Choosing operators to bound an ionization energy: 6 electrons in 5 orbitals of piperidine with its N–H13 bond stretched to 2.50 Å

Piperidine (C₅H₁₁N, SMILES C1CCNCC1, with its heavy atoms numbered from the left), with its N–H13 bond stretched from 1.02 to 2.50 Å. Bond lengths in Å: C3–N 1.45. We keep 6 electrons in 5 localized RHF/6-31G orbitals, and freeze the other 42. Filled in the mean field: 1 = σ(C3–N), 2 = sp(N), 3 = σ(N–H13). Empty: 4 = σ*(N–H13), 5 = σ*(C3–N).

Let a_p and b_p remove an up and a down electron from orbital p, and E_pq = a_p†a_q + b_p†b_q. Then H = Σ h_pq E_pq + ½ Σ (pq|rs) (E_pq E_rs − δ_qr E_ps) is defined by these rounded integrals, with h_pq = h_qp and (pq|rs) = (qp|rs) = (rs|pq). Any others are set to zero. That can drop small repulsion integrals. With that and the rounding, this H is only a model of the active space. Energies are in millihartree.
h11 = −3252, h22 = −3048, h33 = −2014, h44 = −2324, h55 = −2127, h12 = −214, h13 = −6, h14 = −10, h15 = 439, h23 = −32, h24 = −32, h25 = 46, h34 = −632, h35 = 14, h45 = −5
(11|11) = 749, (11|22) = 514, (11|33) = 324, (11|44) = 436, (11|55) = 666, (22|22) = 784, (22|33) = 357, (22|44) = 485, (22|55) = 489, (33|33) = 398, (33|44) = 411, (33|55) = 301, (44|44) = 489, (44|55) = 405, (55|55) = 654
(12|12) = 29, (13|13) = 18, (14|14) = 28, (15|15) = 170, (23|23) = 27, (24|24) = 50, (25|25) = 32, (34|34) = 180, (35|35) = 9, (45|45) = 21
(11|12) = 20, (11|13) = −8, (11|14) = −2, (11|15) = −63, (11|23) = −6, (11|24) = −5, (11|25) = −41, (11|34) = 167, (11|35) = −16, (11|45) = 11, (22|12) = 29, (22|13) = −2, (22|14) = −5, (22|15) = −145, (22|23) = −5, (22|24) = 2, (22|25) = 10, (22|34) = 189, (22|35) = 4, (22|45) = 20, (33|12) = 9, (33|13) = 11, (33|14) = 9, (33|15) = −58, (33|23) = 14, (33|24) = 17, (33|25) = 2, (33|34) = −24, (33|35) = 5, (33|45) = −5, (44|12) = 15, (44|13) = 8, (44|14) = 6, (44|15) = −105, (44|23) = 7, (44|24) = 13, (44|34) = 64, (44|35) = 3, (44|45) = 4, (55|12) = 11, (55|13) = −10, (55|14) = −3, (55|15) = −17, (55|23) = −5, (55|24) = −3, (55|25) = −34, (55|34) = 150, (55|35) = −16, (55|45) = 12
(12|13) = −2, (12|15) = −18, (12|23) = −2, (12|24) = −2, (12|25) = −23, (12|34) = 9, (13|14) = 21, (13|15) = −10, (13|23) = 11, (13|24) = 16, (13|25) = 3, (13|35) = −8, (13|45) = −16, (14|15) = −2, (14|23) = 15, (14|24) = 20, (14|35) = −13, (14|45) = −22, (15|24) = −3, (15|25) = −10, (15|34) = −61, (15|35) = −8, (15|45) = −4, (23|24) = 36, (23|25) = 4, (23|34) = −3, (23|35) = −4, (23|45) = −10, (24|25) = 6, (24|34) = −2, (24|35) = −7, (24|45) = −13, (25|34) = −2, (25|35) = 2, (34|35) = −7, (34|45) = 11, (35|45) = 11

Let E₁ be the lowest energy of this finite-basis H for 6 electrons with total spin 0 (sector 1), and E₂ that for 5 electrons with total spin 1/2 (sector 2), in the same orbitals. To bound E₂ − E₁ we need both energies from both sides. ⟨H⟩ is linear in the moments γ_pq = ⟨E_pq⟩ and Γ(pq|rs) = ⟨E_pq E_rs⟩ − δ_qr γ_ps, the spin-free one- and two-electron reduced density matrices (RDMs). As H is real, we can take the state to be real, with γ_pq = γ_qp and Γ(pq|rs) = Γ(rs|pq) = Γ(qp|sr). Minimizing ⟨H⟩ over all values of the moments that meet a chosen set of necessary conditions is a semidefinite program, and gives a lower bound (the variational 2-RDM method, or bootstrap).

Our operators are the excitations E_pq, the triplet excitations M_pq = √6 b_p†a_q, the singlet pairs S_pq = b_q a_p + b_p a_q, the triplet pairs T_pq = √6 a_q a_p, the hole pairs S† and T†, and c_p = √2 a_p and c†. The square roots only clear fractions. Averaging a state over all directions of its spin leaves γ and Γ unchanged, so we always do so, for trial states too. Then γ and Γ determine the averages of our operators' products. Normal ordering gives
⟨E_pq†E_rs⟩ = δ_pr γ_qs + Γ(qp|rs)
⟨M_pq†M_rs⟩ = 3δ_pr γ_qs − Γ(qp|rs) − 2Γ(qs|rp)
⟨S_pq†S_rs⟩ = Γ(pr|qs) + Γ(ps|qr)
For holes, add 2δ_pq w_rs + 2δ_rs w_pq − δ_ps w_rq − δ_rq w_ps to each Γ(pq|rs), where w = δ − γ.

The N-representability conditions that we impose are:
- Sum rules, two for the number of electrons and one for the total spin: in sector 1, Σ γ_pp = 6, Σ_r Γ(pq|rr) = 5γ_pq and Σ_r Γ(pr|rq) = −γ_pq, and in sector 2, Σ γ_pp = 5, Σ_r Γ(pq|rr) = 4γ_pq and Σ Γ(pq|qp) = −4.
- Box bounds: 0 ≤ γ_pp ≤ 2, 0 ≤ Γ(pp|qq) ≤ 4, and any other γ is within ±1 and Γ within ±2.
- ⟨A†A⟩ ≥ 0 for each single operator A above.
- The square O†O has ⟨O†O⟩ ≥ 0 for every real combination O of the operators in a chosen basis, so that their moment matrix ⟨A†B⟩ is positive semidefinite. It has a block for each type of operator, and the constant 1 counts as type E. Complete blocks give the P (S, T), Q (S†, T†) and G (E, M) conditions.

This H is small enough to diagonalize, so we do that first. To make a trial state for each sector, we take the main kets of its exact lowest state, and optimize and round their amplitudes. Each trial state, which we don't normalize, gives an upper bound. In its kets, pq creates the singlet pair a_p†b_q† + a_q†b_p†, pp creates a_p†b_p†, and a lone p creates a_p†.
ψ₁ = 200|11 22 33⟩ − 89|11 22 44⟩ + 19|11 22 34⟩ − 17|22 33 55⟩ − 11|11 23 44⟩ − 8|11 33 44⟩ + 8|22 44 55⟩ + 7|11 24 33⟩ + 6|11 22 45⟩ − 5|13 22 45⟩ − 4|11 33 55⟩ − 4|15 22 44⟩ − 3|12 33 55⟩ + 3|13 22 44⟩ + 3|15 22 33⟩ + 2|11 44 55⟩ − 2|14 22 33⟩ + 2|15 22 34⟩ − 2|22 33 44⟩ − 2|22 34 55⟩ + |11 24 35⟩ − |11 25 33⟩ + |12 44 55⟩ + |23 44 55⟩
Its energy is U₁ ≈ −10169.931, and its correlation energy, counted from its first ket, is 105. The orbitals hold 1.98, 1.99, 1.65, 0.36 and 0.02 electrons.

ψ₂ = 100|11 22 3⟩ − 42|11 33 2⟩ − 18|11 22 4⟩ − 14|11 34 2⟩ + 13|11 44 2⟩ + 13|22 33 1⟩ − 8|11 44 3⟩ − 8|22 55 3⟩ + 7|11 33 4⟩ − 5|15 22 3⟩ + 5|22 34 1⟩ − 5|22 44 1⟩ + 4|15 22 4⟩ + 3|15 33 2⟩ + 3|33 55 2⟩ + 2|11 22 5⟩ − 2|11 55 3⟩ − 2|15 44 2⟩ + 2|22 33 4⟩ − 2|22 44 3⟩ + |11 24 5⟩ − |12 55 3⟩ + |13 45 2⟩ + |14 22 3⟩ + |22 55 4⟩ + |25 33 1⟩ + |34 55 2⟩ − |44 55 2⟩
Its energy is U₂ ≈ −9817.966. The orbitals hold 1.96, 1.80, 1.11, 0.11 and 0.02 electrons. We also solve each sector with complete blocks beforehand, and use those bounds and the exact energies to decide when to stop.

Each sector's gap is its U minus its lower bound, a gain is a rise of that bound, and the window on E₂ − E₁ is the sum of the two gaps. We use one basis for both sectors. We start with the operators that come nearest to annihilating ψ₁:
Block E: E12, E13, E14, E15, E21, E23, E24, E25, E31, E35, E44, E45, E55
Block M: all but M31, M32, M34, M41, M42, M43, M51, M52, M53 and M54
Block S: all but S11, S12, S13, S22, S23 and S33
Block S†: all but S33†, S35†, S44†, S45† and S55†
Block T: T15, T25, T34, T35, T45
Block T†: all but T35† and T45†
Block c: c4, c5
Block c†: c1†, c2†, c3†
The bounds are then −11950 and −12017.

At each step we look for single operators or groups of up to three that would rule out either sector's minimizer, and shortlist them by cheap estimates that use the trial states. We try each candidate by solving both sectors again, and keep the one that narrows the window most per operator. Those that we show or work through are picked afterwards: the winner, the best for each sector alone, and a sample that favours the better ones. We give each with the lowest eigenvalue that its block would have at each sector's minimizer. It can gain only where that is negative. Choices are made before rounding, and ties or very near ties are broken arbitrarily. Gains, losses and computed bounds follow from the rounded gaps, so a very small gain or loss shows as zero. Moments, matrix entries, weights and other diagnostics are each rounded from unrounded values, so they can disagree in the last digits, or show as zero when small. Numbers are computed in floating point unless they are called proved. Proved bounds are rounded outwards, and their differences come from the printed numbers. By the minimizer we mean the optimal moments, taken near their analytic centre if they aren't unique.

The dual solution is a certificate: it writes ⟨H⟩ as the bound plus nonnegative terms, such as weighted squares. A term's slack is its value in ψ, so the slacks add up to the gap and show where the bound, or ψ, falls short. In a tight certificate, an operator's square can therefore have a large weight only if the operator nearly annihilates ψ. A certificate's split into squares isn't unique, so squares that we quote in different places can come from different splits.

Step 1. The gaps are 1780 and 2199. We try 24 candidates, and show 9.
The minimizer in sector 1 has Γ(34|35) = 2 (0.05 in ψ₁; coefficient −14 in ⟨H⟩, counting every term with this moment) and Γ(24|35) = 2 (0.02 in ψ₁; coefficient −14 in ⟨H⟩). For A = M43, B = M35 and C = M25,
⟨A†A⟩ = 3γ33 − 2Γ(33|44) − Γ(34|43) = 0.96
⟨A†B⟩ = −3Γ(34|35) = −6, ⟨B†B⟩ = 3γ55 − 2Γ(33|55) − Γ(35|53) = 0.11
⟨A†C⟩ = −2Γ(24|35) − Γ(25|34) = −6, ⟨B†C⟩ = −2Γ(23|55) − Γ(25|53) = −0.06, ⟨C†C⟩ = 3γ55 − 2Γ(22|55) − Γ(25|52) = 0.37
So O = A + 0.8B + 0.7C has ⟨O†O⟩ = −17, against 4.6 in ψ₁.
add | eigenvalue in sector 1 | in sector 2 | gain in sector 1 | in sector 2
E22, E41, E42 | −7.4 | −5.7 | 329 | 433
E33, E51, E52 | −6.2 | −6.8 | 490 | 591
E41 | −4.0 | −3.7 | 177 | 194
M43 | −14 | −12 | 158 | 356
M51 | −10 | −11 | 340 | 417
S13 | −5.2 | −5.2 | 126 | 132
S33 | −7.8 | −8.5 | 267 | 763
S44† | −8.8 | −7.9 | 258 | 238
S55† | −7.6 | −8.1 | 443 | 479
We keep S33, which takes a singlet pair from σ(N–H13). To see why S34 and S33 go together, note that S34|11 34 2⟩ = S33|11 33 2⟩. These kets have amplitudes −14 and −42 in ψ₂, so they cancel in S34 − 0.33 S33. Its square averages to 0.0060 in ψ₂, against 0.075 for S34 alone. The new certificate in sector 2 has S33 in the square of S34 − 0.72 S33 − 0.5 S44 + 0.16 S25 + …, with weight 124, and its cross terms with S33 supply all of the coefficient 180 of Γ(34|34) in ⟨H⟩.

Step 2. The gaps are 1513 and 1436. We try 22 candidates, and show 9.
The minimizer in sector 2 has Γ(25|25) = −2 (−0.03 in ψ₂; coefficient 32 in ⟨H⟩), Γ(15|15) = −2 (−0.15 in ψ₂; coefficient 170 in ⟨H⟩), Γ(22|22) = 0 (1.62 in ψ₂), γ11 = 1.87, γ22 = 0.99, γ55 = 0.11, Γ(11|11) = 1.74, Γ(12|12) = 0.00 and Γ(55|55) = 0.03. For O = S11† + S22† + S55†,
⟨O†O⟩ = [4 − 4γ11 + 2Γ(11|11)] + [4 − 4γ22 + 2Γ(22|22)] + [4 − 4γ55 + 2Γ(55|55)] + 4Γ(12|12) + 4Γ(15|15) + 4Γ(25|25) = 0.00 + 0.04 + 3.62 + 0.00 − 8.00 − 8.00 = −12.34, against 3.3 in ψ₂.
add | eigenvalue 1 | eigenvalue 2 | gain 1 | gain 2
E33, E41, E42 | −7.3 | −5.5 | 341 | 437
E42 | −4.1 | −4.1 | 206 | 220
E52 | −3.9 | −4.2 | 137 | 195
M41 | −13 | −11 | 360 | 429
M52 | −12 | −13 | 142 | 229
S12 | −5.6 | −5.6 | 129 | 178
S13 | −5.2 | −5.1 | 131 | 138
S22 | −9.0 | −9.2 | 263 | 274
S55† | −7.4 | −7.6 | 432 | 508
We keep S55†, which puts a singlet pair into σ*(C3–N). The new certificate in sector 2 has S55† in the square of S11† − 0.69 S15† + 0.46 S55† + 0.19 S22† + …, with weight 93, and its cross terms with S55† supply all of the coefficient 170 of Γ(15|15) in ⟨H⟩.

Step 3. The gaps are 1081 and 928. We try 20 candidates, and show 4.
Sector 2. Terms with most slack, taking at most one from each block: 122(2 − Γ(15|34)) has 235; 50(2 + Γ(24|24)) has 94; 40(2 + Γ(14|24)) has 80.
Sector 2. The off-diagonal moments that lower the minimizer's energy most, relative to ψ₂, are Γ(22|34) = −2 (−0.21 in ψ₂; coefficient 378 in ⟨H⟩), Γ(11|34) = −1.99 (−0.14 in ψ₂; coefficient 334 in ⟨H⟩), γ15 = −0.41 (−0.10 in ψ₂; coefficient 878 in ⟨H⟩) and Γ(15|34) = 2 (0.08 in ψ₂; coefficient −122 in ⟨H⟩).
The minimizer in sector 1 has Γ(14|14) = −2 (−0.02 in ψ₁; coefficient 28 in ⟨H⟩) and Γ(11|44) = 2.87 (0.70 in ψ₁). For A = M41, B = M35 and C = M14,
⟨A†A⟩ = 3γ11 − 2Γ(11|44) − Γ(14|41) = 1.17
⟨A†B⟩ = −Γ(14|35) − 2Γ(15|34) = −6, ⟨B†B⟩ = 3γ55 − 2Γ(33|55) − Γ(35|53) = 0.03
⟨A†C⟩ = −3Γ(14|14) = 6, ⟨B†C⟩ = −2Γ(13|54) − Γ(14|53) = 0.00, ⟨C†C⟩ = 3γ44 − 2Γ(11|44) − Γ(14|41) = 0.38
So O = A + 0.8B − 0.7C has ⟨O†O⟩ = −17, against 4.6 in ψ₁.
add | eigenvalue 1 | eigenvalue 2 | gain 1 | gain 2
E42 | −4.1 | −4.1 | 208 | 230
M41 | −13 | −11 | 362 | 355
M42 | −13 | −11 | 224 | 212
S13 | −3.5 | −3.5 | 99 | 114
We keep M41, which moves an electron from σ(C3–N) to σ*(N–H13) and flips its spin. The new certificate in sector 1 has M41 in the square of M35 + 0.46 M41 − 0.22 M24 + 0.19 M23 + …, with weight 66, and its cross terms with M41 supply all of the coefficient −122 of Γ(15|34) in ⟨H⟩.

Step 4. The gaps are 719 and 573. We try 20 candidates, and show 6.
Sector 1. Terms with most slack: the square of S44† with weight 31 has 99; 50(2 + Γ(24|24)) has 97.
The minimizer in sector 1 has Γ(24|25) = −2 (0.00 in ψ₁; coefficient 12 in ⟨H⟩), Γ(22|22) = 0 (1.98 in ψ₁), γ22 = 0.97, γ44 = 1.53, γ55 = 0.23, Γ(44|55) = 0.24 and Γ(45|54) = 0.01. For O = S22† + S45†,
⟨O†O⟩ = [4 − 4γ22 + 2Γ(22|22)] + [2 − γ44 − γ55 + Γ(44|55) + Γ(45|54)] + 4Γ(24|25) = 0.12 + 0.49 − 8.00 = −7.39, against 1.6 in ψ₁.
add | eigenvalue 1 | eigenvalue 2 | gain 1 | gain 2
E34 | −2.0 | −1.9 | 97 | 55
M42 | −10 | −10 | 146 | 130
S33† | −4.9 | −4.9 | 275 | 128
S22 | −8.0 | −8.0 | 199 | 204
S45† | −5.3 | −5.0 | 87 | 48
c2, c3 | 0.16 | −0.21 | 0 | 5
We keep S33†, which puts a singlet pair into σ(N–H13).

Step 5. The gaps are 444 and 445. We try 17 candidates, and show 6.
Sector 1. Terms with most slack: 50(2 + Γ(24|24)) has 97; 35(2 + Γ(14|35)) has 71.
The minimizer in sector 1 has Γ(24|25) = −2 (0.00 in ψ₁; coefficient 12 in ⟨H⟩), Γ(22|22) = 0.54 (1.98 in ψ₁), γ22 = 1.25, γ44 = 1.11, γ55 = 0.21, Γ(44|55) = 0.25 and Γ(45|54) = 0.07. For O = S22† + 0.9 S45†,
⟨O†O⟩ = [4 − 4γ22 + 2Γ(22|22)] + 0.81[2 − γ44 − γ55 + Γ(44|55) + Γ(45|54)] + 3.6Γ(24|25) = 0.08 + 0.81 − 7.20 = −6.31, against 1.3 in ψ₁.
add | eigenvalue 1 | eigenvalue 2 | gain 1 | gain 2
E42 | −2.8 | −3.0 | 114 | 135
M52 | −5.9 | −6.2 | 39 | 43
S22 | −6.3 | −6.5 | 138 | 143
S44† | −5.5 | −4.5 | 177 | 118
S45† | −5.2 | −4.9 | 67 | 49
T24 | −3.4 | −3.7 | 30 | 32
We keep S44†, which puts a singlet pair into σ*(N–H13). Note that S33†|11 22 44⟩ = S44†|11 22 33⟩. These kets have amplitudes −89 and 200 in ψ₁, so they cancel in S33† + 0.45 S44†. Its square averages to 0.0071 in ψ₁, against 0.65 for S33† alone. The new certificate in sector 1 has S44† in the square of S34† − 0.87 S33† − 0.52 S22† − 0.41 S44† + …, with weight 58, and its cross terms with S44† supply all of the coefficient 50 of Γ(24|24) in ⟨H⟩.

Step 6. The gaps are 266.7 and 327. We try 16 candidates, and show 6.
Sector 1. Slack in each block or other part of the certificate, leaving out any that rounds to zero: box bounds 185, E 20, M 33, S 12, S† 16, T† 1.
Sector 1. Terms with most slack: 35(2 + Γ(14|35)) has 71; 16(2 − Γ(23|45)) has 32; the square of M35 + 0.25 M41 + 0.2 M45 − 0.13 M33 + … with weight 119 has 30.
Sector 2. Terms with most slack: 35(2 + Γ(14|35)) has 69; the square of M35 + 0.35 M45 + 0.32 M41 + 0.23 M12 + … with weight 96 has 46.
The minimizer in sector 2 has Γ(14|35) = −2 (−0.03 in ψ₂; coefficient −26 in ⟨H⟩), γ33 = 1.20, γ44 = 0.40, Γ(14|41) = −0.35 and Γ(35|53) = 0.04. For O = E14 + 0.7 E53,
⟨O†O⟩ = [γ44 + Γ(14|41)] + 0.49[γ33 + Γ(35|53)] + 1.4Γ(14|35) = 0.05 + 0.61 − 2.80 = −2.14, against 0.51 in ψ₂.
add | eigenvalue 1 | eigenvalue 2 | gain 1 | gain 2
E42 | −2.3 | −2.3 | 51.4 | 53
E53 | −2.1 | −2.2 | 82.6 | 85
S22 | −4.0 | −4.9 | 39.6 | 46
S35† | −3.8 | −3.6 | 23.9 | 19
T13 | −1.9 | −2.4 | 65.7 | 75
T24 | −3.4 | −3.8 | 30.2 | 31
We keep E53, which moves an electron from σ(N–H13) to σ*(C3–N).

Step 7. The gaps are 184.1 and 242.2. We try 14 candidates, and show 9.
Sector 1. Terms with most slack: 16(2 − Γ(23|45)) has 32; the square of M35 + 0.26 M41 + 0.17 M45 − 0.12 M33 + … with weight 116 has 31.
Sector 1. Off the diagonal, the energy is lowered most by Γ(15|34) = 0.77 (0.07 in ψ₁; coefficient −122 in ⟨H⟩), Γ(15|43) = 0.41 (−0.03 in ψ₁; coefficient −122 in ⟨H⟩), Γ(23|45) = 2 (0.00 in ψ₁; coefficient −20 in ⟨H⟩) and Γ(15|15) = −0.36 (−0.17 in ψ₁; coefficient 170 in ⟨H⟩).
Sector 2. Slack by part: box bounds 86, E 36, M 56, S 8, S† 49, T 1, T† 6.
Sector 2. Terms with most slack: the square of M35 + 0.37 M45 + 0.33 M41 + 0.16 M12 + … with weight 94 has 46; the square of S11† + 0.34 S55† + 0.26 S22† + 0.17 S25† + … with weight 117 has 32; 16(2 − Γ(23|45)) has 32.
The minimizer in sector 2 has Γ(24|25) = −2 (0.00 in ψ₂; coefficient 12 in ⟨H⟩), γ22 = 1.36, γ44 = 0.46, γ55 = 0.17, Γ(22|22) = 0.79, Γ(44|55) = 0.15 and Γ(45|54) = 0.11. For O = S22† + 0.8 S45†,
⟨O†O⟩ = [4 − 4γ22 + 2Γ(22|22)] + 0.64[2 − γ44 − γ55 + Γ(44|55) + Γ(45|54)] + 3.2Γ(24|25) = 0.14 + 1.04 − 6.40 = −5.22, against 1.2 in ψ₂.
add | eigenvalue 1 | eigenvalue 2 | gain 1 | gain 2
E32 | −2.6 | −2.5 | 47.9 | 47.9
E34 | −1.9 | −2.0 | 46.4 | 51.2
M34 | −1.6 | −1.8 | 35.4 | 35.6
M42 | −6.1 | −6.6 | 38.3 | 43.0
M52 | −6.1 | −6.2 | 38.6 | 40.9
S35† | −3.8 | −3.6 | 23.1 | 19.5
S45† | −4.0 | −4.0 | 45.9 | 42.4
T24 | −3.4 | −3.8 | 30.7 | 31.8
T35† | −3.6 | −2.8 | 45.9 | 31.4
We keep E34, which moves an electron from σ*(N–H13) to σ(N–H13).

Step 8. The gaps are 137.7 and 191.0. We try 16 candidates, and show 6.
The minimizer in sector 2 has Γ(14|25) = −2 (0.01 in ψ₂; coefficient 0 in ⟨H⟩), Γ(24|25) = −2 (0.00 in ψ₂; coefficient 12 in ⟨H⟩), γ22 = 1.34, γ44 = 0.34, Γ(14|41) = −0.24, Γ(14|42) = −0.13, Γ(24|42) = −0.10 and Γ(25|52) = −0.08. For O = E52 + 0.9 E14 + 0.9 E24,
⟨O†O⟩ = [γ22 + Γ(25|52)] + 0.81[γ44 + Γ(14|41)] + 0.81[γ44 + Γ(24|42)] + 1.8Γ(14|25) + 1.8Γ(24|25) + 1.62Γ(14|42) = 1.26 + 0.08 + 0.19 − 3.60 − 3.60 − 0.21 = −5.88, against 1.8 in ψ₂.
add | eigenvalue 1 | eigenvalue 2 | gain 1 | gain 2
E32 | −1.8 | −1.8 | 16.2 | 17.6
E42 | −1.6 | −1.7 | 28.5 | 32.7
E43 | −1.6 | −1.6 | 57.9 | 56.5
E52 | −3.1 | −3.3 | 50.2 | 52.1
M32 | −5.5 | −5.4 | 15.9 | 17.2
M42 | −5.9 | −6.4 | 38.0 | 42.1
We keep E43, which moves an electron from σ(N–H13) to σ*(N–H13). Note that E34|11 22 44⟩ = E43|11 22 33⟩. These kets have amplitudes −89 and 200 in ψ₁, so they cancel in E34 + 0.45 E43. Its square averages to 0.047 in ψ₁, against 0.36 for E34 alone. The new certificate in sector 1 has E43 in the square of E15 − 0.31 E34 − 0.27 E43 + 0.19 E12 + …, with weight 179, and its cross terms with E43 supply −98 of the coefficient −122 of Γ(15|34) in ⟨H⟩.

Step 9. The gaps are 79.8 and 134.5. We try 17 candidates, and show 8.
Sector 1. Terms with most slack: 12(2 + Γ(24|25)) has 24; 8.0(2 + Γ(23|25)) has 16.
The minimizer in sector 2 has Γ(14|25) = −2 (0.01 in ψ₂; coefficient 0 in ⟨H⟩), Γ(24|25) = −2 (0.00 in ψ₂; coefficient 12 in ⟨H⟩), γ22 = 1.38, γ44 = 0.28, Γ(14|41) = −0.24, Γ(14|42) = 0.00, Γ(24|42) = −0.08 and Γ(25|52) = −0.06. For O = E52 + 0.9 E14 + 0.8 E24,
⟨O†O⟩ = [γ22 + Γ(25|52)] + 0.81[γ44 + Γ(14|41)] + 0.64[γ44 + Γ(24|42)] + 1.8Γ(14|25) + 1.6Γ(24|25) + 1.44Γ(14|42) = 1.32 + 0.03 + 0.13 − 3.60 − 3.20 + 0.00 = −5.32, against 1.8 in ψ₂.
add | eigenvalue 1 | eigenvalue 2 | gain 1 | gain 2
E32 | −1.8 | −1.8 | 17.3 | 19.3
E41 | −1.4 | −1.4 | 6.3 | 7.5
E52 | −2.6 | −2.8 | 43.5 | 46.0
M42 | −4.8 | −5.1 | 30.8 | 34.5
M51 | −1.3 | −1.3 | 8.4 | 14.7
M52 | −6.0 | −6.1 | 36.8 | 39.5
S22 | −4.1 | −4.9 | 39.9 | 43.6
T45† | −1.4 | −1.4 | 6.0 | 6.2
We keep E52, which moves an electron from sp(N) to σ*(C3–N).

Step 10. The gaps are 36.3 and 88.5. We try 25 candidates, and show 7.
The minimizer in sector 2 has Γ(15|34) = 0.27 (0.08 in ψ₂; coefficient −122 in ⟨H⟩) and Γ(15|15) = −0.41 (−0.15 in ψ₂; coefficient 170 in ⟨H⟩). For A = E15, B = E34, C = E43 and D = E51,
⟨A†A⟩ = γ55 + Γ(15|51) = 0.103
⟨A†B⟩ = Γ(15|43) = 0.03, ⟨B†B⟩ = γ44 + Γ(34|43) = 0.36
⟨A†C⟩ = Γ(15|34) = 0.27, ⟨B†C⟩ = Γ(34|34) = −0.35, ⟨C†C⟩ = γ33 + Γ(34|43) = 1.47
⟨A†D⟩ = Γ(15|15) = −0.41, ⟨B†D⟩ = Γ(15|34) = 0.27, ⟨C†D⟩ = Γ(15|43) = 0.03, ⟨D†D⟩ = γ11 + Γ(15|51) = 1.86
So O = A − 0.4B − 0.3C + 0.3D has ⟨O†O⟩ = −0.13, against 0.16 in ψ₂.
add | eigenvalue 1 | eigenvalue 2 | gain 1 | gain 2
1 | −0.035 | −0.20 | 3.0 | 10.1
E32, E42 | −0.17 | −0.43 | 5.5 | 13.5
E33 | −0.048 | −0.27 | 4.1 | 18.7
E51 | −0.078 | −0.13 | 13.8 | 20.8
M32, M42 | −0.43 | −1.0 | 5.2 | 8.6
S13 | −0.057 | −0.063 | 1.5 | 1.1
S23 | −0.062 | −0.43 | 1.1 | 5.2
We keep E51, which moves an electron from σ(C3–N) to σ*(C3–N). Note that E15|22 55 3⟩ = E51|11 22 3⟩. These kets have amplitudes −8 and 100 in ψ₂, so they cancel in E15 + 0.08 E51. Its square averages to 0.016 in ψ₂, against 0.027 for E15 alone. The new certificate in sector 2 has E51 in the square of E15 + 0.36 E12 + 0.25 E55 + 0.19 E51 + …, with weight 262, and its cross terms with E51 supply 99 of the coefficient 170 of Γ(15|15) in ⟨H⟩.

Step 11. The gaps are 22.52 and 67.7. We try 24 candidates, and show 8.
Sector 2. Terms with most slack: the square of E15 + 0.59 E12 + 0.52 E55 − 0.35 E24 + … with weight 69 has 12; the square of S22† + 0.93 S12† + 0.67 S11† + 0.51 S34† + … with weight 38 has 10; the square of M45 + 0.77 M35 + 0.62 M11 + 0.39 M12 + … with weight 24 has 6.
The minimizer in sector 2 has Γ(15|33) = −0.47 (−0.10 in ψ₂; coefficient −116 in ⟨H⟩), γ11 = 1.90, γ33 = 1.29, γ55 = 0.08, Γ(15|15) = −0.31, Γ(15|51) = 0.02 and Γ(33|33) = 0.71. For O = E15 + 0.3 E33 + 0.2 E51,
⟨O†O⟩ = [γ55 + Γ(15|51)] + 0.09[γ33 + Γ(33|33)] + 0.04[γ11 + Γ(15|51)] + 0.72Γ(15|33) + 0.4Γ(15|15) = 0.100 + 0.180 + 0.077 − 0.338 − 0.124 = −0.105, against 0.10 in ψ₂.
add | eigenvalue 1 | eigenvalue 2 | gain 1 | gain 2
E11 | −0.029 | −0.31 | 1.91 | 15.3
E22, E32, E42 | −0.12 | −0.53 | 6.19 | 17.3
E32 | −0.080 | −0.27 | 2.30 | 7.1
E33 | −0.033 | −0.30 | 2.40 | 22.6
E42 | −0.063 | −0.19 | 1.95 | 6.7
S13, S22, S23 | −0.15 | −0.84 | 4.58 | 19.2
S45† | −0.24 | −0.23 | 7.49 | 3.8
T35† | −0.092 | −0.072 | 3.83 | 0.6
We keep E33, which counts the electrons in σ(N–H13).

Step 12. The gaps are 20.12 and 45.1. We try 24 candidates, and show 6.
Sector 1. Terms with most slack: the square of E15 + 0.6 E24 − 0.59 E45 + 0.52 E14 + … with weight 81 has 3.0; the square of S11† + 0.44 S22† − 0.3 S13† + 0.23 S15† + … with weight 115 has 1.9.
Sector 1. Off the diagonal, the energy is lowered most by Γ(15|15) = −0.26 (−0.17 in ψ₁; coefficient 170 in ⟨H⟩), Γ(15|22) = 0.107 (0.082 in ψ₁; coefficient −290 in ⟨H⟩) and Γ(34|43) = −0.03 (0.00 in ψ₁; coefficient 180 in ⟨H⟩).
The minimizer in sector 2 has Γ(24|25) = −0.34 (0.00 in ψ₂; coefficient 12 in ⟨H⟩) and γ24 = 0.27 (0.09 in ψ₂; coefficient −64 in ⟨H⟩). For A = E24, B = E23, C = E52 and D = 1,
⟨A†A⟩ = γ44 + Γ(24|42) = 0.168
⟨A†B⟩ = γ34 + Γ(23|42) = 0.051, ⟨B†B⟩ = γ33 + Γ(23|32) = 0.164
⟨A†C⟩ = Γ(24|25) = −0.336, ⟨B†C⟩ = Γ(23|25) = −0.202, ⟨C†C⟩ = γ22 + Γ(25|52) = 1.65
⟨A†D⟩ = γ24 = 0.267, ⟨B†D⟩ = γ23 = 0.303, ⟨C†D⟩ = γ25 = 0.03, ⟨D†D⟩ = 1
So O = A + 0.9B + 0.3C − 0.5D has ⟨O†O⟩ = −0.068, against 0.28 in ψ₂.
add | eigenvalue 1 | eigenvalue 2 | gain 1 | gain 2
1 | −0.019 | −0.14 | 3.13 | 13.0
E22 | −0.034 | −0.29 | 2.44 | 12.3
M32, M42, M43 | −0.21 | −0.70 | 4.46 | 9.8
S22 | −0.063 | −0.39 | 1.70 | 6.6
S45† | −0.18 | −0.30 | 5.38 | 4.0
T35† | −0.087 | −0.016 | 4.71 | 0.1
We keep the constant.

Step 13. The gaps are 16.99 and 32.1. We try 27 candidates, and show 8.
Sector 2. Terms with most slack: the square of E15 − 0.18 E24 + 0.15 E51 + 0.21 + … with weight 283 has 6; the square of S22† + 0.96 S12† + 0.77 S11† + 0.33 S34† + … with weight 53 has 5; the square of M12 + 0.54 M35 + 0.53 M44 + 0.53 M15 + … with weight 16 has 2.5.
Sector 2. Off the diagonal, the energy is lowered most by Γ(15|15) = −0.25 (−0.15 in ψ₂; coefficient 170 in ⟨H⟩), Γ(34|34) = −0.18 (−0.09 in ψ₂; coefficient 180 in ⟨H⟩) and γ15 = −0.109 (−0.096 in ψ₂; coefficient 878 in ⟨H⟩).
The minimizer in sector 2 has Γ(24|25) = −0.25 (0.00 in ψ₂; coefficient 12 in ⟨H⟩). For A = M25, B = M24 and C = M42,
⟨A†A⟩ = 3γ55 − 2Γ(22|55) − Γ(25|52) = 0.06
⟨A†B⟩ = 3γ45 − 2Γ(22|45) − Γ(24|52) = −0.02, ⟨B†B⟩ = 3γ44 − 2Γ(22|44) − Γ(24|42) = 0.22
⟨A†C⟩ = −3Γ(24|25) = 0.74, ⟨B†C⟩ = −3Γ(24|24) = 0.68, ⟨C†C⟩ = 3γ22 − 2Γ(22|44) − Γ(24|42) = 5.04
So O = A + 0.5B − 0.2C has ⟨O†O⟩ = −0.14, against 0.17 in ψ₂.
add | eigenvalue 1 | eigenvalue 2 | gain 1 | gain 2
E11 | −0.012 | −0.021 | 2.69 | 5.8
E22 | −0.0032 | −0.032 | 2.69 | 5.8
E32 | −0.054 | −0.080 | 1.72 | 1.1
E32, E42, E54 | −0.064 | −0.14 | 5.04 | 9.2
M42 | −0.064 | −0.21 | 1.07 | 2.0
M43 | −0.041 | −0.080 | 0.79 | 1.0
S13, S22 | −0.057 | −0.20 | 1.82 | 4.3
S45† | −0.11 | −0.19 | 4.21 | 2.0
We keep E11, which counts the electrons in σ(C3–N). The new certificate in sector 2 has E11 in the square of E55 + 0.94 E15 + 0.86 E11 − 1.83 + …, with weight 136, and its cross terms with E11 supply 219 of the coefficient 878 of γ15 in ⟨H⟩.

Step 14. The gaps are 14.30 and 26.34. We try 25 candidates, and show 8.
The minimizer in sector 2 has Γ(13|45) = 0.059 (0.01 in ψ₂; coefficient −32 in ⟨H⟩), Γ(13|31) = −1.112 (−1.083 in ψ₂; coefficient 18 in ⟨H⟩), γ33 = 1.144, γ44 = 0.140, Γ(13|32) = −0.051, Γ(23|32) = −0.96, Γ(23|45) = 0.022 and Γ(45|54) = −0.023. For O = E13 − 0.5 E54 + 0.3 E23,
⟨O†O⟩ = [γ33 + Γ(13|31)] + 0.25[γ44 + Γ(45|54)] + 0.09[γ33 + Γ(23|32)] − Γ(13|45) + 0.6Γ(13|32) − 0.3Γ(23|45) = 0.0320 + 0.0293 + 0.0166 − 0.0590 − 0.0306 − 0.0066 = −0.0183, against 0.032 in ψ₂.
add | eigenvalue 1 | eigenvalue 2 | gain 1 | gain 2
E32, E42, E54 | −0.052 | −0.10 | 4.66 | 7.28
E41 | −0.013 | −0.026 | 1.02 | 0.75
E42 | −0.020 | −0.068 | 0.89 | 3.85
E54 | −0.040 | −0.051 | 3.15 | 2.43
M42 | −0.059 | −0.18 | 0.77 | 1.65
M52 | −0.020 | −0.083 | 0.14 | 1.05
S13, S22 | −0.051 | −0.16 | 1.28 | 4.28
S45† | −0.10 | −0.13 | 3.46 | 1.79
We keep E54, which moves an electron from σ*(N–H13) to σ*(C3–N).

Step 15. The gaps are 11.15 and 23.91. We try 26 candidates, and show 8.
Sector 1. Slack by part: E 6.7, M 1.5, S 0.2, S† 2.3, T† 0.5.
Sector 1. Terms with most slack: the square of E14 + 0.89 E24 + 0.65 E23 − 0.56 E45 + … with weight 62 has 2.4; the square of M33 + 0.98 M22 + 0.68 M44 + 0.25 M55 + … with weight 78 has 1.1.
Sector 1. Off the diagonal, the energy is lowered most by Γ(15|15) = −0.21 (−0.17 in ψ₁; coefficient 170 in ⟨H⟩), Γ(15|34) = 0.11 (0.07 in ψ₁; coefficient −122 in ⟨H⟩) and Γ(14|35) = 0.16 (0.03 in ψ₁; coefficient −26 in ⟨H⟩).
The minimizer in sector 2 has Γ(24|25) = −0.20 (0.00 in ψ₂; coefficient 12 in ⟨H⟩). For A = E25, B = E24, C = E42 and D = E52,
⟨A†A⟩ = γ55 + Γ(25|52) = 0.011
⟨A†B⟩ = γ45 + Γ(24|52) = 0.006, ⟨B†B⟩ = γ44 + Γ(24|42) = 0.054
⟨A†C⟩ = Γ(24|25) = −0.20, ⟨B†C⟩ = Γ(24|24) = −0.22, ⟨C†C⟩ = γ22 + Γ(24|42) = 1.63
⟨A†D⟩ = Γ(25|25) = −0.09, ⟨B†D⟩ = Γ(24|25) = −0.20, ⟨C†D⟩ = Γ(24|52) = 0.02, ⟨D†D⟩ = γ22 + Γ(25|52) = 1.69
So O = A + 0.7B + 0.2C + 0.1D has ⟨O†O⟩ = −0.059, against 0.072 in ψ₂.
add | eigenvalue 1 | eigenvalue 2 | gain 1 | gain 2
E42 | −0.024 | −0.061 | 0.88 | 3.72
M31 | −0.018 | −0.018 | 0.37 | 0.31
M34, M43, M51 | −0.20 | −0.18 | 3.11 | 6.31
M51 | −0.032 | −0.074 | 0.83 | 3.39
S12 | −0.00091 | −0.047 | 0.00 | 0.62
S22 | −0.031 | −0.13 | 0.38 | 2.39
S22, S23 | −0.040 | −0.26 | 0.52 | 4.48
S45† | −0.11 | −0.13 | 2.47 | 1.73
We keep E42, which moves an electron from sp(N) to σ*(N–H13).

Step 16. The gaps are 10.27 and 20.19. We try 20 candidates, and show 10.
The minimizer in sector 2 has Γ(15|15) = −0.21 (−0.15 in ψ₂; coefficient 170 in ⟨H⟩) and Γ(12|45) = −0.013 (0.009 in ψ₂; coefficient 0 in ⟨H⟩). For A = M15, B = M24 and C = M51,
⟨A†A⟩ = 3γ55 − 2Γ(11|55) − Γ(15|51) = 0.037
⟨A†B⟩ = −2Γ(12|45) − Γ(15|42) = 0.04, ⟨B†B⟩ = 3γ44 − 2Γ(22|44) − Γ(24|42) = 0.21
⟨A†C⟩ = −3Γ(15|15) = 0.63, ⟨B†C⟩ = −2Γ(14|25) − Γ(15|24) = −0.23, ⟨C†C⟩ = 3γ11 − 2Γ(11|55) − Γ(15|51) = 5.77
So O = A − 0.3B − 0.1C has ⟨O†O⟩ = −0.050, against 0.016 in ψ₂.
add | eigenvalue 1 | eigenvalue 2 | gain 1 | gain 2
E32 | −0.030 | −0.091 | 0.63 | 1.13
M31 | −0.018 | −0.024 | 0.40 | 0.33
M32 | −0.089 | −0.17 | 0.25 | 0.60
M34, M43 | −0.12 | −0.079 | 0.98 | 1.78
M42 | −0.0066 | −0.042 | 0.09 | 0.54
M51 | −0.031 | −0.067 | 0.84 | 3.45
S11 | −0.030 | −0.042 | 0.63 | 1.93
S35† | −0.093 | −0.16 | 0.71 | 1.02
S45† | −0.051 | −0.035 | 1.97 | 0.82
T14 | −0.0093 | −0.014 | 0.31 | 0.77
We keep M51, which moves an electron from σ(C3–N) to σ*(C3–N) and flips its spin. Note that M15|22 55 3⟩ = −M51|11 22 3⟩. These kets have amplitudes −8 and 100 in ψ₂, so they cancel in M15 − 0.08 M51. Its square averages to 0.0020 in ψ₂, against 0.036 for M15 alone. The new certificate in sector 2 has M51 in the square of M15 + 0.53 M11 + 0.25 M12 − 0.12 M51 + …, with weight 85, and its cross terms with M51 supply 64 of the coefficient 170 of Γ(15|15) in ⟨H⟩.

Step 17. The gaps are 9.43 and 16.74. We try 22 candidates, and show 6.
Sector 2. Terms with most slack: the square of E14 + 0.59 E24 + 0.41 E13 − 0.89 + … with weight 74 has 2.9; the square of S12† + 0.84 S22† + 0.83 S11† + 0.32 S34† + … with weight 54 has 2.2.
The minimizer in sector 2 has Γ(14|35) = 0.15 (−0.03 in ψ₂; coefficient −26 in ⟨H⟩). For A = M15, B = M43 and C = M51,
⟨A†A⟩ = 3γ55 − 2Γ(11|55) − Γ(15|51) = 0.057
⟨A†B⟩ = −2Γ(14|35) − Γ(15|34) = −0.40, ⟨B†B⟩ = 3γ33 − 2Γ(33|44) − Γ(34|43) = 3.39
⟨A†C⟩ = −3Γ(15|15) = 0.55, ⟨B†C⟩ = −2Γ(13|45) − Γ(15|43) = −0.01, ⟨C†C⟩ = 3γ11 − 2Γ(11|55) − Γ(15|51) = 5.80
So O = A + 0.1B − 0.1C has ⟨O†O⟩ = −0.041, against 0.033 in ψ₂.
add | eigenvalue 1 | eigenvalue 2 | gain 1 | gain 2
E32 | −0.024 | −0.090 | 0.62 | 1.34
M31 | −0.016 | −0.013 | 0.46 | 0.16
M43 | −0.063 | −0.082 | 1.59 | 2.08
M53 | −0.0081 | −0.017 | 0.18 | 0.14
S13 | −0.024 | −0.051 | 0.42 | 1.13
S45† | −0.056 | −0.026 | 1.95 | 0.59
We keep M43, which moves an electron from σ(N–H13) to σ*(N–H13) and flips its spin.

With 17 operators added, the gaps are 7.84 and 14.66. We stop here to keep the program small. Complete blocks would leave 3.53 and 9.45. This is what each of the earlier choices is now worth:
operators | loss in sector 1 if removed | in sector 2
S33 | 0.07 | 34.4
S55† | 2.89 | 4.16
M41 | 0.15 | 0.16
S33† | 60.6 | 56.0
S44† | 17.68 | 12.72
E53 | 1.59 | 1.30
E34 | 24.5 | 22.8
E43 | 40.3 | 38.2
E52 | 17.15 | 17.5
E51 | 10.34 | 11.15
E33 | 3.30 | 23.0
1 | 1.16 | 10.09
E11 | 2.74 | 7.48
E54 | 2.94 | 2.19
E42 | 1.04 | 3.59
M51 | 2.20 | 4.50

The sum-of-squares certificate for the conditions that we chose, rounded to rational numbers and verified in exact arithmetic, proves E₁ ≥ −10177.78. These are some of its main squares:
weight | operator | slack
462 | E15 + 0.15 E55 + 0.14 E33 − 0.45 + … | 0.7
145 | E55 + 0.99 E11 − 0.33 E12 − 1.52 + … | 0.6
105 | E34 + 0.43 E43 − 0.43 E33 + 0.64 + … | 0.5
22 | S33† + 0.61 S12† + 0.49 S11† + 0.48 S44† + … | 0.2
Since E15 puts an electron into the nearly full σ(C3–N), it nearly annihilates ψ₁, and its square averages to only 0.020 there.

The sum-of-squares certificate for the conditions that we chose, rounded to rational numbers and verified in exact arithmetic, proves E₂ ≥ −9832.63. These are some of its main squares:
weight | operator | slack
413 | E15 + 0.31 E11 + 0.23 E55 − 0.72 + … | 1.3
121 | S34 − 0.51 S33 − 0.42 S44 − 0.07 S35 + … | 0.2
97 | M15 + 0.31 M11 + 0.25 M12 + 0.12 M21 + … | 1.1
59 | E33 − 0.79 E34 + 0.55 E23 − 1.05 + … | 1.5
Since E15 takes an electron from the nearly empty σ*(C3–N), it nearly annihilates ψ₂, and its square averages to only 0.027 there.

With the trial states, we have proved −10177.78 ≤ E₁ ≤ −10169.93 and −9832.63 ≤ E₂ ≤ −9817.96, and so 337.30 ≤ E₂ − E₁ ≤ 359.82. In particular, sector 1 is the lower. This holds for this rounded H, and is not a bound for the real molecule. Our earlier diagonalization gave E₂ − E₁ ≈ 351.00.